The Hartree–Fock weight in quartet BC, from energy moments

BC has a bond of 1.48 Å, with z pointing from B to C. Ĥ is the Coulomb Hamiltonian of 7 electrons (4 more are frozen) in 8 orbitals: 3σ² 4σ² 5σ¹ 1π² of Hartree–Fock (ROHF) in cc-pVTZ, and the 3 virtual combinations closest to the STO-3G space. Its rounded integrals define a finite-basis problem, not the continuum one. Energies are in mEh, with totals counted from E(ROHF) = −62.321 Eh. The spin-averaged Fock levels are 3σ −876 (64% on C), 4σ −445 (59% on B), 5σ −214 (54% on C), 1π −193 (75% on C), 2π 252 (75% on B) and 6σ 742 (57% on B). Percentages are uncertified weights of orbitals on atoms and, below, of vectors in excitations i → a of the ROHF determinant (only the largest are listed).

ψ is the lowest of 352 ⁴A₂ states (in C₂v), with energy E₀. Bound w = |⟨Φ|ψ⟩|², for the ROHF determinant Φ, from its Lanczos coefficients a_k (diagonal) and b_k, which encode its energy moments, and a sharp floor under the second level. Bounds are rounded outwards. Widths are taken from the printed bounds; other table entries, intermediate steps and diagnostics use unrounded values.

As exceptions, (V/D)², the share of the variance and the share of the slack come from the printed numbers.

The second ⁴A₂ level (78% 4σ → 5σ), rounded down, is β = −1. A verified Cholesky factorization of Ĥ − β plus a rank-one term proves that only ψ lies below it (this step needs the whole matrix, and is not timed below). So w is Φ's whole weight below −1. These are the heaviest excitations in ψ, each with the norm V and mean energy D of its part of ĤΦ, and the first-order weight (V/D)² (all uncertified):
excitation | coupling V | energy D | (V/D)² | weight in ψ
4σ 1π → 5σ 2π | 117 | 465 | 0.063 | 0.054
4σ → 5σ | 0 | – | 0 | 0.031
1π → 2π | 0 | – | 0 | 0.014
4σ² → 2π² | 89 | 805 | 0.012 | 0.011
3σ 4σ → 1π 2π | 84 | 833 | 0.010 | 0.0093

Their V² make up 34% of the variance, b₁² = 290.40². As the mean a₁ = 0 lies above β = −1, two moments allow w = 0. Next, a₂ = 1368.79, so the Ritz values are 684.395 ∓ √(684.395² + 290.40²) = −59.06 and 1427.85. As E₀ is below the first, averaging (Ĥ − 1427.85)² in Φ gives w ≤ (290.40² + 1427.85²)/1486.91² ≈ 0.961 (Gauss). For the other side, the pivots of the Lanczos matrix minus β start from d₁ = 1, with d₂ = 1368.79 + 1 − 290.40²/1 = −82962.4. Closing the chain with a* = β + b₂²/d₂ = −1 + 754.78²/(−82962.4) = −7.9 makes β an eigenvalue, with the levels −380.7, −1 and 1742.6 (Gauss–Radau) and the lowest eigenvector (1, −1.3110, 2.6539). No spectrum with these moments has less weight below β (Chebyshev–Markov–Stieltjes), so w ≥ 1/(1 + 1.3110² + 2.6539²) ≈ 0.102.

Repeating this for 10 steps (0.9 ms to find a_k and b_k), the lowest levels also enclose E₀ (Lehmann, Ritz). The last column uses the uncertified w = 0.8476:
k | a_k | b_k | d_k | a* | E₀ ≥ | E₀ ≤ | w ≥ | w ≤ | width/(1 − w)
1 | 0 | 290 | 1 | 84333 | none | 0 | 0 | 1 | 6.6
2 | 1369 | 755 | −82964 | −8 | −380.8 | −59.0 | 0.102 | 0.961 | 5.6
3 | 1894 | 1011 | 1902 | 536 | −156.9 | −73.1 | 0.350 | 0.933 | 3.8
4 | 2283 | 1099 | 1746 | 691 | −106.7 | −78.3 | 0.596 | 0.915 | 2.1
5 | 1956 | 920 | 1265 | 668 | −92.3 | −80.9 | 0.736 | 0.902 | 1.1
6 | 1783 | 976 | 1116 | 854 | −87.8 | −82.2 | 0.797 | 0.892 | 0.62
7 | 2183 | 1267 | 1329 | 1206 | −86.1 | −82.9 | 0.824 | 0.885 | 0.40
8 | 2501 | 1257 | 1295 | 1219 | −85.3 | −83.3 | 0.839 | 0.880 | 0.27
9 | 1993 | 992 | 774 | 1271 | −85.0 | −83.8 | 0.844 | 0.872 | 0.18
10 | 1984 | 1141 | 714 | 1823 | −84.87 | −84.25 | 0.846 | 0.864 | 0.12

At k = 3, 85% of the slack is in the lower bound, whose spectrum puts 0.61 at −1. The true second level has 0.052, and the heaviest excited levels have 0.052 at −1 (78% 4σ → 5σ), 0.031 at 253 (29% 4σ 1π → 5σ 2π) and 0.011 at 703 (35% 4σ → 6σ), uncertified. Lowering β to −43 or −68 would leave w ≥ 0.071 or 0. Knowing E₀ = −84.82 would give Gordon's w ≤ 1/(1 + (84.82/290.40)²) ≈ 0.922, and then [0.642, 0.896] at k = 2, [0.776, 0.883] at k = 3 and [0.819, 0.872] at k = 4.

Varying B–C, with new orbitals each time:
B–C | b₁ | a₂ | b₂ | β | w ≥ (Cantelli) | w at k = 2 | w later | heaviest excitation
1.30 Å | 285 | 1587 | 893 | −11 | none | [0.043, 0.971] | [0.7332, 0.7366] at k = 13 | 14% 4σ → 5σ
1.48 Å | 290 | 1369 | 755 | −1 | none | [0.102, 0.961] | [0.8473, 0.8506] at k = 12 | 5.4% 4σ 1π → 5σ 2π
1.70 Å | 243 | 1145 | 646 | 18 | 0.005 | [0.185, 0.961] | [0.7885, 0.7925] at k = 11 | 6.8% 4σ 1π → 5σ 2π
2.00 Å | 229 | 908 | 521 | 34 | 0.021 | [0.303, 0.947] | [0.8391, 0.8433] at k = 10 | 3.7% 4σ 1π → 5σ 2π
2.40 Å | 203 | 729 | 324 | 25 | 0.014 | [0.406, 0.938] | [0.8283, 0.8333] at k = 11 | 3.7% 5σ 1π → 2π 6σ

So w is higher at 1.48 Å than at any other value shown.